Ground state of a quantum graph with one independent loop and five Dirichlet ends

The wires are CO, KO of length 2; AB, BC, EF, FH, FK, HJ, EO of length 3; BE, CD, DG, HI, IK, DO, IO of length 6. On each, the Hamiltonian is −d²/dx². At an end marked O, ψ = 0. At the vertices A to K, ψ is continuous and its outgoing slopes add up to zero. Bound the lowest level λ₁.

Bounds are rounded outwards (lower ones down, upper ones up), and the tabulated energies are rounded up. Gaps come from the printed bounds.

The total length is 67, and cutting AB, DG or HJ would isolate a part from O, so rearrangement onto an interval with one free end gives λ₁ ≥ π²/17956 ≥ 0.000549.

The torsion function w solves −w″ = 1. Its vertex values, named after the vertices, obey Σ(own − neighbour's)/ℓ = Σℓ/2, summed over a vertex's wires, of lengths ℓ:

2A − 2B = 9
−2A + 5B − 2C − E = 36
−2B + 6C − D = 33
−C + 3D − G = 54
−B + 5E − 2F = 36
−2E + 6F − 2H − 2K = 27
−D + G = 18
−2F + 5H − I − 2J = 36
−H + 3I − K = 54
−2H + 2J = 9
−2F − I + 6K = 33

So (A, B, C, D, E, F, G, H, I, J, K) = (29565, 26946, 17100, 29502, 20448, 27171, 39978, 36248, 28212, 38867, 16960)/582.

wire | ℓ | w, with x from the first end | maximum | ∫w | ∫w²
AB | 3 | 9855/194 − x²/2 | 50.80 at A | 147.9 | 7297
BC | 3 | 4491/97 − 803x/194 − x²/2 | 46.30 at B | 115.8 | 4540
BE | 6 | 4491/97 + 221x/194 − x²/2 | 46.95 at x = 221/194 | 262.3 | 11540
CD | 6 | 2850/97 + 1271x/194 − x²/2 | 50.69 at D | 258.2 | 11350
DG | 6 | 4917/97 + 6x − x²/2 | 68.69 at G | 376.1 | 23754
EF | 3 | 3408/97 + 519x/97 − x²/2 | 46.69 at F | 125.0 | 5240
FH | 3 | 9057/194 + 5848x/873 − x²/2 | 62.28 at H | 165.7 | 9213
FK | 3 | 9057/194 − 3796x/873 − x²/2 | 46.69 at F | 116.0 | 4562
HI | 6 | 18124/291 + 610x/873 − x²/2 | 62.53 at x = 610/873 | 350.3 | 20554
HJ | 3 | 18124/291 + 3x − x²/2 | 66.78 at J | 195.8 | 12791
IK | 6 | 4702/97 − 2x/9 − x²/2 | 48.47 at I | 250.8 | 10685
CO | 2 | 2850/97 − 1328x/97 − x²/2 | 29.38 at C | 30.0 | 595
DO | 6 | 4917/97 − 1057x/194 − x²/2 | 50.69 at D | 170.1 | 6116
EO | 3 | 3408/97 − 1981x/194 − x²/2 | 35.13 at E | 55.0 | 1315
IO | 6 | 4702/97 − 1478x/291 − x²/2 | 48.47 at I | 163.4 | 5637
KO | 2 | 8480/291 − 3949x/291 − x²/2 | 29.14 at K | 29.8 | 586

For a positive function, the least value of −w″/w is a lower bound (Barta), so λ₁ ≥ 1/max w ≥ 0.01455. As a trial state, w gives λ₁ ≤ ∫w/∫w² ≈ 2812/135775, at most 0.02072.

Grounding one more vertex (ψ = 0 there) gives a lowest level of at most λ₂. The new torsion function peaks at 64.09 for A, 61.49 for B, 193/3 for C, 65.85 for D, 1647/25 for E, 1274/19 for F, 66.33 for G, 67.64 for H, 68.15 for I, 68.07 for J and 68.06 for K. With B grounded it has A = 9/2, C = 138/11, D = 465/11, E = 813/35, F = 561/14, G = 663/11, H = 5984/105, I = 1604/35, J = 12913/210, K = 2782/105 and peaks at J, so Barta gives λ₂ ≥ 0.0162.

With more digits, the energy of w is 2812.2577/135774.94 ≈ 0.0207126, and its variance is 67/135774.94 − 0.0207126² ≈ 6.45×10⁻⁵. Temple's inequality needs λ₂ above that energy, so 0.0162 is of no use with w. Each further step solves −v″ = w and replaces w by v. The table gives its energy and variance, and Temple's bound both with λ₂ ≥ 0.0162 and with λ₂ ≥ 0.0227, which an exact count of levels proves.

step | upper | variance | lower, with 0.0162 | with 0.0227 | smaller gap/upper | time so far
1 | 0.02072 | 6.45×10⁻⁵ | no bound | no bound | – | <1 ms
2 | 0.020341 | 1.54×10⁻⁶ | no bound | 0.01968 | 3.2% | 3 ms
3 | 0.02030 | 2.8×10⁻⁷ | no bound | 0.02018 | 0.59% | 6 ms
4 | 0.020286 | 1.0×10⁻⁷ | no bound | 0.020244 | 0.21% | 9 ms

With the bound on λ₂ at 1.12 times the last energy, this converges slowly. On a wire of length ℓ, a solution of energy k² is fixed by its end values, which allows an exact count. The number of levels below k² is Σ⌊kℓ/π⌋ plus the number of negative Gaussian pivots of the vertex matrix with diagonal Σ cot kℓ and off-diagonals −1/sin kℓ.

Here every kℓ is below π, so only the pivots count.

k | pivots, A to K | count
0.1423 | 2.20, 2.62, 4.26, 2.20, 4.18, 5.20, 0.056, 4.08, 2.18, 0.486, 0.017 | 0
0.1424 | 2.20, 2.61, 4.25, 2.20, 4.17, 5.19, 0.055, 4.07, 2.18, 0.483, −0.031 | 1

The count alone gives 0.020249 ≤ λ₁ ≤ 0.020278.